The electric field gradient at N′ in nitrous oxide from density matrices under an energy cap

Nitrous oxide, NNO, is linear, in the order N–N′–O along z. It has N–N′ = 1.13 Å and N′–O = 1.18 Å. Ĥ is the Coulomb Hamiltonian of 10 electrons (12 more are frozen) in 9 orbitals: 1π⁴ 7σ² 2π⁴ of Hartree–Fock (RHF) in cc-pVDZ, and the 4 virtual combinations closest to the STO-3G space. Its rounded integrals define a finite-basis problem, not the continuum one. Energies are in mEh, with totals counted from E(RHF) = −183.696 Eh. The Fock levels are 1π −761 (53% on N′), 7σ −693 (84% on N), 2π −485 (57% on O), 3π 208, 8σ 501 (44% on N′) and 9σ 1193 (44% on N′). Percentages are uncertified weights of orbitals on atoms and, below, of vectors in excitations i → a of the RHF determinant (only the largest are listed).

ψ is the lowest of 1386 ¹A₁ states (in C₂v), and A is the electric field gradient at N′, Σq(3z² − r²)/r⁵ over all other charges q, about that nucleus (in a.u.). Operators are projected on these states. Enclose ⟨A⟩ in ψ by semidefinite programs over the 504 elements of the one- and two-electron density matrices, given the electron number N, the spin S and an upper bound U on the energy. Bounds are rounded outwards. Widths are taken from the printed bounds; other table entries, intermediate steps and diagnostics use unrounded values.

The one-electron matrix of A has the rounded eigenvalues −3.94, −0.13, −0.12 (×2), −0.11 (×2), 0.03, 1.44 (×2), and the nuclei and frozen electrons add −1.07. Filling the unrounded ones from either end with 5 pairs gives A₋ = −9.9 ≤ A ≤ A₊ = 4.4. Shell by shell, RHF gives −1.0657 (nuclei and frozen electrons) + 4×0.4791 (1π) − 2×0.5015 (7σ) − 4×0.0468 (2π) ≈ −0.340. Every state has ⟨O†O⟩ ≥ 0 for O ~ aa (D), a†a† (Q) and a†a (G), and ⟨O†O + OO†⟩ ≥ 0 for aaa (T1) and a†aa (T2). For O ~ a†a that keep its spin and spatial symmetry, the eigenstate ψ also obeys 9 Brillouin equations ⟨[Ĥ, O]⟩ = 0 (B) and, being the lowest, stability, ⟨[O†, [Ĥ, O]]⟩ ≥ 0 (St). So ⟨A⟩ lies between the extremes of A over all density matrices that pass these tests and have ⟨Ĥ⟩ ≤ U; no gap is needed. With U = −135.66, from full CI, verified dual solutions give these intervals, whose widths are in units of 0.190, the distance from RHF's −0.340 to the uncertified true −0.150:
conditions | largest block | seconds | energy ≥ | ⟨A⟩ | width
D and occupations ≤ 2 | 18 | 0.71 | −6749 | [−9.9, 4.4] | 75
DQ | 18 | 0.82 | −1254 | [−6.1, 4.2] | 54
DQG | 27 | 2.0 | −155 | [−0.8, 0.5] | 6.8
DQG + B | 27 | 1.9 | −155 | [−0.37, 0.09] | 2.4
DQG + T1 + T2 | 189 | 79 | −137.3 | [−0.33, 0.03] | 1.9
DQG + T1 + T2 + B | 189 | 80 | −137.3 | [−0.21, −0.08] | 0.68

B removes 65% of the DQG width. It cannot raise the energy bound, since the relaxed set is closed under orbital rotations. T1 and T2 take the distance from that bound to U from 19.34 to 1.64, for which a square-root law predicts a width of 1.3×√(1.64/19.34) ≈ 0.38; it is 0.36. Keeping occupations between 0 and 2, DQG + B gives [−0.42, 0.13] without D, [−0.45, 0.31] without Q and [−5.8, 3.8] without G.

On states of this N and S, with the squares O†O sorted by O's spin, the DQG certificates read, with rounded multipliers, A + 0.8 ⪰ 0.0172(U − Ĥ) + squares, whose mean in ψ includes 45% from singlet G, 19% from triplet G and 16% from triplet Q; and 0.5 − A ⪰ 0.0148(U − Ĥ) + squares, whose mean in ψ includes 49% from singlet G, 21% from triplet G and 11% from singlet Q. DQG's extreme one-electron density matrices (uncertified) differ most in:
element | of A | at the minimum | in ψ | at the maximum
7σ–9σ | 1.13 | −0.120 | 0.008 | 0.116
1π–3π | 0.73 | −0.057 | 0.030 | 0.132
7σ–8σ | 0.21 | 0.026 | 0.052 | 0.076
3π (one orbital) | 0.78 | 0.084 | 0.085 | 0.124
The minimum has |⟨[Ĥ, O]⟩| = 300 for the rotation of 7σ into 9σ, and a violated doublet T2 condition, led by a†(8σ) a(8σ) a(1π). The maximum has |⟨[Ĥ, O]⟩| = 250 for the rotation of 7σ into 9σ, and a violated doublet T2 condition, led by a†(8σ) a(8σ) a(1π).

Looser caps give these intervals, beside the extremes over genuine states under the same cap:
cap U | all ¹A₁ states (uncertified) | DQG | DQG + B | DQG + B + St
none | – | [−9.9, 4.4] | [−9.6, 4.3] | [−9.1, 3.5]
0 (RHF) | [−1.9, 1.3] | [−2.1, 1.5] | [−1.0, 0.7] | [−1.0, 0.7]
−122.4 (CISD) | [−0.7, 0.3] | [−1.0, 0.7] | [−0.45, 0.17] | [−0.45, 0.17]
−135.66 (full CI) | [−0.164, −0.135] | [−0.8, 0.5] | [−0.37, 0.09] | [−0.37, 0.09]

Under the RHF and CISD caps, DQG + B gives a narrower interval than perfect knowledge of which density matrices belong to states would. With no cap, B and St leave 88% of DQG's interval, and B alone 97%. The RHF value, −0.3397, is first excluded by DQG + T1 + T2, and DQG + T1 + T2 + B proves that correlation in this space raises ⟨A⟩ by 0.12 to 0.26 a.u. ⟨A⟩ is negative, as DQG + T1 + T2 + B is the first to prove.